Rydberg blockade on a cage of 16 corner-sharing triangles, at detuning Δ = 2

Among 24 atoms, the blockaded pairs are the path 1–2–…–24, 1–3, 1–6, 1–15, 2–19, 2–24, 3–5, 4–8, 4–9, 5–7, 6–15, 7–11, 8–11, 9–23, 10–12, 10–23, 12–14, 13–17, 13–21, 14–16, 16–18, 17–21, 18–20, 19–24, 20–22, 22–24. No such pair may be doubly excited. In units of half the Rabi frequency, H = −Σ σˣᵢ − Δk on the allowed configurations, where k counts excited atoms and Δ = 2. Bound the lowest energy E₀.

Bounds, including those on Hψ/ψ, ⟨k⟩ and the cliques' levels, are rounded outwards (lower ones down, upper ones up). Widths come from the printed bounds.

Keeping the blockade only inside the cliques {1,6,15}, {2,19,24}, {3,4,5}, {7,8,11}, {9,10,23}, {12,13,14}, {16,17,18}, {20,21,22} enlarges the space, which can only lower the energy. Each clique is then a superatom whose drive grows as √size, with lowest level −(2 + √(4 + 4×3))/2 = −3, so E₀ ≥ −8×3 = −24.

Off-diagonal elements are ≤ 0, so E₀ ≥ min Hψ/ψ for any ψ > 0 (Barta). The N(k) configurations with k excitations leave at most F(k) atoms free to be excited. Take ψ = 1ᵏ. Then Hψ/ψ (last column) is lowest for an excited set that leaves the most free:
k | N | such a set | its free atoms | F | −k − 2k − F ≥
0 | 1 | {} | {1…24} | 24 | −24
1 | 24 | {1} | {4,5,7…14,16…24} | 19 | −22
2 | 228 | {1,5} | {8…14,16…24} | 16 | −22
3 | 1096 | {1,4,7} | {10,12,13,14,16…24} | 13 | −22
4 | 2832 | {1,4,7,10} | {13,14,16…22,24} | 10 | −22
5 | 3864 | {1,4,7,10,14} | {17…22,24} | 7 | −22
6 | 2548 | {1,4,7,10,13,16} | {19,20,22,24} | 4 | −22
7 | 664 | {1,4,7,10,13,16,19} | {22} | 1 | −22
8 | 41 | {1,4,7,10,13,16,19,22} | {} | 0 | −24
So this ψ gives E₀ ≥ −24.00. From above, ψ = 1.2ᵏ weights the rows by N×1.44ᵏ ≈ 1, 34.6, 473, 3273, 12,177, 23,925, 22,718, 8525, 758. The unrounded weights give ⟨k⟩ ≥ 5.302, so E₀ ≤ −(2 + 2/1.2)⟨k⟩ ≤ −19.44.

Now let ψ be any function of k. Barta gives E₀ ≥ −22.07 if every ratio r(k) = ψ(k+1)/ψ(k) has F(k)r(k) ≤ 22.07 − 2k − k/r(k−1). Rounding each down:
  r(0) = 22.07/24 → 0.919
  r(1) = (22.07 − 2 − 1/0.919)/19 → 0.999
  r(2) = (22.07 − 4 − 2/0.999)/16 → 1.004
  r(3) = (22.07 − 6 − 3/1.004)/13 → 1.006
  r(4) = (22.07 − 8 − 4/1.006)/10 → 1.009
  r(5) = (22.07 − 10 − 5/1.009)/7 → 1.016
  r(6) = (22.07 − 12 − 6/1.016)/4 → 1.041
  r(7) = (22.07 − 14 − 7/1.041)/1 → 1.345
and finally 22.07 − 16 − 8/1.345 ≈ 0.12 ≥ 0. This is a tridiagonal eigenproblem with squared off-diagonals (k+1)F(k) = 24, 38, 48, 52, 50, 42, 28, 8. Rayleigh's upper bound replaces F(k) by its mean (k+1)N(k+1)/N(k), giving 24, 2²×228/24 ≈ 38.0, 3²×1096/228 ≈ 43.3, 4²×2832/1096 ≈ 41.3, 5²×3864/2832 ≈ 34.1, 6²×2548/3864 ≈ 23.7, 7²×664/2548 ≈ 12.8, 8²×41/664 ≈ 3.95.

Barta's and Rayleigh's bounds, each optimized separately, with parameters counted after symmetry and widths relative to the 4.0335 that driving provably gains below −16:
  ψ(k), from the two tridiagonal eigenvalues (8 parameters): [−22.0631, −19.5660], 62%
  a factor per excited atom (5 parameters): [−24.0000, −19.7361], 106%
  × a function of k (12 parameters, 0.2 s): [−22.0254, −19.7938], 55%
  × a factor per free atom (17 parameters, 0.4 s): [−20.5017, −19.9611], 13%
  × second-neighbour pair factors (27 parameters, 0.2 s): [−20.4787, −19.9996], 12%
  eigenvector (all 11,298 configurations): [−20.0336, −20.0335]

Eigenvectors also give E₀ ≥ −18.5969 at Δ = 1.75 and −21.5811 at 2.25. By concavity in Δ, the ground state's ⟨k⟩ lies between 4(20.0335 − 18.5969) = 5.7464 and 4(21.5811 − 20.0335) = 6.1904.